Moments of a positive wave function for a quartic-plus-sextic potential in two dimensions

(a) A particle in two dimensions has H = −∇² + V with V = r⁶/4 + r⁴/2 (ħ²/2m = 1). E₀ is its lowest energy. Enclose E₀ by the method of Handy and Bessis, with no trial state.
(b) As in (a), with V = r⁶/4 + r⁴.

Bounds are rounded outwards (lower ones down, upper ones up). Gaps and percentages come from the rounded numbers as printed.

(a) The ground state has no node, so work among radial states. Here ∇²ψ = ψ″ + ψ′/r, with weight r.

The lowest eigenfunction ψ is positive, so μₙ = (r²ⁿ e^(−r⁴/8 − r²/4), ψ) are moments of a positive measure; set μ₀ = 1. Moving H onto the test function gives Eμₙ = (H(r²ⁿ e^(−r⁴/8 − r²/4)), ψ), which fixes each next moment.

Eμ₀ = μ₀ + 7μ₁/4 gives μ₁ = (4E − 4)/7. Now μ₁ ≥ 0, that is E ≥ 1.

Eμ₁ = −4μ₀ + 3μ₁ + 15μ₂/4 gives μ₂ = (16E² − 64E + 160)/105. By Cauchy–Schwarz, μ₀μ₂ − μ₁² ≥ 0, that is −8E² + 2E + 55 ≥ 0. Its real zeros are near −2.50 and 2.7500. It is negative for E ≥ 2.76, so E₀ < 2.76.

Eμ₂ = −16μ₁ + 5μ₂ + 23μ₃/4 gives μ₃ = (64E³ − 576E² + 5760E − 7040)/2415. By Cauchy–Schwarz, μ₁μ₃ − μ₂² ≥ 0, that is −8E⁴ + 34E³ + 657E² − 1160E − 650 ≥ 0. Its real zeros are near −8.04, −0.449, 2.1166 and 10.6. It is negative on [1, 2.11], so E₀ > 2.11.

Eμ₃ = −36μ₂ + 7μ₃ + 31μ₄/4 gives μ₄ = (256E⁴ − 4096E³ + 92160E² − 401408E + 727040)/74865. By Cauchy–Schwarz, μ₂μ₄ − μ₃² ≥ 0, that is −8E⁶ + 98E⁵ + 1891E⁴ − 15824E³ − 20104E² − 8120E + 278100 ≥ 0. Its real zeros are near −14.0, 2.37331, 8.30 and 18.9. It is negative on [2.374, 2.76], so E₀ < 2.374.

So 2.110 ≤ E₀ ≤ 2.374, a gap of 12% of the zero-point energy. Numerically (uncertified) E₀ ≈ 2.2747. On the same scale the lower bounds 1.000 and 2.110 miss it by 56% and 7.2%, and the upper bounds 2.760 and 2.374 by 21% and 4.4%.

(b) The lowest eigenfunction ψ is positive, so μₙ = (r²ⁿ e^(−r⁴/8 − r²/2), ψ) are moments of a positive measure; set μ₀ = 1. Moving H onto the test function gives Eμₙ = (H(r²ⁿ e^(−r⁴/8 − r²/2)), ψ), which fixes each next moment.

Eμ₀ = 2μ₀ + μ₁ gives μ₁ = E − 2. Now μ₁ ≥ 0, that is E ≥ 2.

Eμ₁ = −4μ₀ + 6μ₁ + 3μ₂ gives μ₂ = (E² − 8E + 16)/3. By Cauchy–Schwarz, μ₀μ₂ − μ₁² ≥ 0, that is −E² + 2E + 2 ≥ 0. Its real zeros are near −0.732 and 2.7321. It is negative for E ≥ 2.74, so E₀ < 2.74.

Eμ₂ = −16μ₁ + 10μ₂ + 5μ₃ gives μ₃ = (E³ − 18E² + 144E − 256)/15. By Cauchy–Schwarz, μ₁μ₃ − μ₂² ≥ 0, that is −E⁴ + 10E³ + 30E² − 176E + 128 ≥ 0. Its real zeros are near −4.84, 0.905, 2.57048 and 11.4. It is negative on [2, 2.57], so E₀ > 2.57.

Eμ₃ = −36μ₂ + 14μ₃ + 7μ₄ gives μ₄ = (E⁴ − 32E³ + 576E² − 3712E + 6464)/105. By Cauchy–Schwarz, μ₂μ₄ − μ₃² ≥ 0, that is −E⁶ + 26E⁵ − 22E⁴ − 2144E³ + 8608E² − 19712E + 29184 ≥ 0. Its real zeros are near −9.38, 2.61449, 10.5 and 20.9. It is negative on [2.615, 2.74], so E₀ < 2.615.

So 2.570 ≤ E₀ ≤ 2.615, a gap of 1.7% of the zero-point energy. Numerically (uncertified) E₀ ≈ 2.6027. On the same scale the lower bounds 2.000 and 2.570 miss it by 23% and 1.3%, and the upper bounds 2.740 and 2.615 by 5.3% and 0.47%.